Rydberg blockade on a king's graph with vacancies (27 atoms), at detuning Δ = −1

27 atoms sit on a square grid of spacing 1 (dots are empty):
  1  .  .  2  3  4
  5  6  7  .  8  9
 10 11 12 13 14  .
 15  . 16 17  . 18
  . 19 20 21  . 22
  . 23 24 25 26 27
A radius of 1.6 blockades 61 pairs. No such pair may be doubly excited. In units of half the Rabi frequency, H = −Σ σˣᵢ − Δk on the allowed configurations, where k counts excited atoms and Δ = −1. Bound the lowest energy E₀.

Bounds, including those on Hψ/ψ, ⟨k⟩ and the cliques' levels, are rounded outwards (lower ones down, upper ones up). Widths come from the printed bounds.

Keeping the blockade only inside the cliques {1,5,6}, {2,7}, {3,4,8,9}, {10,11,15}, {12,13,16,17}, {14,18}, {19,20,23,24}, {21,25}, {22,26,27} enlarges the space, which can only lower the energy. Each clique is then a superatom whose drive grows as √size, with lowest level −(−1 + √(1 + 4×4))/2 > −1.562, −(−1 + √(1 + 4×3))/2 > −1.303 and −(−1 + √(1 + 4×2))/2 = −1, so E₀ ≥ −3×1.562 − 3×1.303 − 3×1 = −11.595.

Off-diagonal elements are ≤ 0, so E₀ ≥ min Hψ/ψ for any ψ > 0 (Barta). The N(k) configurations with k excitations leave at most F(k) atoms free to be excited. Take ψ = 0.44ᵏ. Then Hψ/ψ (last column) is lowest for an excited set that leaves the most free:
k | N | such a set | its free atoms | F | −k/0.44 + k − 0.44F ≥
0 | 1 | {} | {1…27} | 27 | −11.88
1 | 27 | {1} | {2,3,4,7…27} | 24 | −11.84
2 | 290 | {18,27} | {1…13,15,16,17,19,20,21,23,24,25} | 22 | −12.23
3 | 1608 | {1,18,27} | {2,3,4,7…13,15,16,17,19,20,21,23,24,25} | 19 | −12.18
4 | 5002 | {1,10,18,27} | {2,3,4,7,8,9,12,13,16,17,19,20,21,23,24,25} | 16 | −12.14
5 | 8930 | {1,2,4,18,27} | {10,11,12,13,15,16,17,19,20,21,23,24,25} | 13 | −12.09
6 | 9055 | {1,2,4,10,18,27} | {12,13,16,17,19,20,21,23,24,25} | 10 | −12.04
7 | 4996 | {1,2,4,18,23,25,27} | {10,11,12,13,15,16,17} | 7 | −11.99
8 | 1346 | {1,2,4,10,18,23,25,27} | {12,13,16,17} | 4 | −11.95
9 | 130 | {1,2,4,10,12,14,19,21,22} | {} | 0 | −11.46
So this ψ gives E₀ ≥ −12.23. From above, ψ = 0.4ᵏ weights the rows by N×0.16ᵏ, mostly k = 0 (4.2%), k = 1 (18.2%), k = 2 (31.3%), k = 3 (27.8%), k = 4 (13.8%) and k = 5 (3.9%). The unrounded weights give ⟨k⟩ ≥ 2.434, so E₀ ≤ −(−1 + 2/0.4)⟨k⟩ ≤ −9.73.

Now let ψ be any function of k. Barta gives E₀ ≥ −12.12 if every ratio r(k) = ψ(k+1)/ψ(k) has F(k)r(k) ≤ 12.12 + k − k/r(k−1). Rounding each down:
  r(0) = 12.12/27 → 0.4488
  r(1) = (12.12 + 1 − 1/0.4488)/24 → 0.4538
  r(2) = (12.12 + 2 − 2/0.4538)/22 → 0.4414
  r(3) = (12.12 + 3 − 3/0.4414)/19 → 0.438
  r(4) = (12.12 + 4 − 4/0.438)/16 → 0.4367
  r(5) = (12.12 + 5 − 5/0.4367)/13 → 0.4361
  r(6) = (12.12 + 6 − 6/0.4361)/10 → 0.4361
  r(7) = (12.12 + 7 − 7/0.4361)/7 → 0.4383
  r(8) = (12.12 + 8 − 8/0.4383)/4 → 0.4669
and finally 12.12 + 9 − 9/0.4669 ≈ 1.8 ≥ 0. This is a tridiagonal eigenproblem with squared off-diagonals (k+1)F(k) = 27, 48, 66, 76, 80, 78, 70, 56, 36. Rayleigh's upper bound replaces F(k) by its mean (k+1)N(k+1)/N(k), giving 27, 2²×290/27 ≈ 43.0, 3²×1608/290 ≈ 49.9, 4²×5002/1608 ≈ 49.8, 5²×8930/5002 ≈ 44.6, 6²×9055/8930 ≈ 36.5, 7²×4996/9055 ≈ 27.0, 8²×1346/4996 ≈ 17.2, 9²×130/1346 ≈ 7.82.

Barta's and Rayleigh's bounds, each optimized separately, with parameters counted after symmetry and widths relative to the 9.9129 that driving provably gains:
  ψ(k), from the two tridiagonal eigenvalues (9 parameters): [−12.1185, −9.7569], 24%
  a factor per excited atom (27 parameters, 0.3 s): [−11.3501, −9.8952], 15%
  × a function of k (35 parameters, 1 s): [−10.7743, −9.8981], 8.8%
  × a factor per free atom (58 parameters, 6 s): [−10.0199, −9.9124], 1.1%
  eigenvector (all 31,385 configurations): [−9.9130, −9.9129]

Elsewhere ψ(k) gives [−5.88, −5.35] at Δ = −4, [−16.16, −12.53] at Δ = 0, [−27.90, −22.36] at Δ = 2 and [−181.77, −180.39] at Δ = 20. For large Δ the ends approach −9Δ − 36/Δ and −9Δ − 7.82/Δ.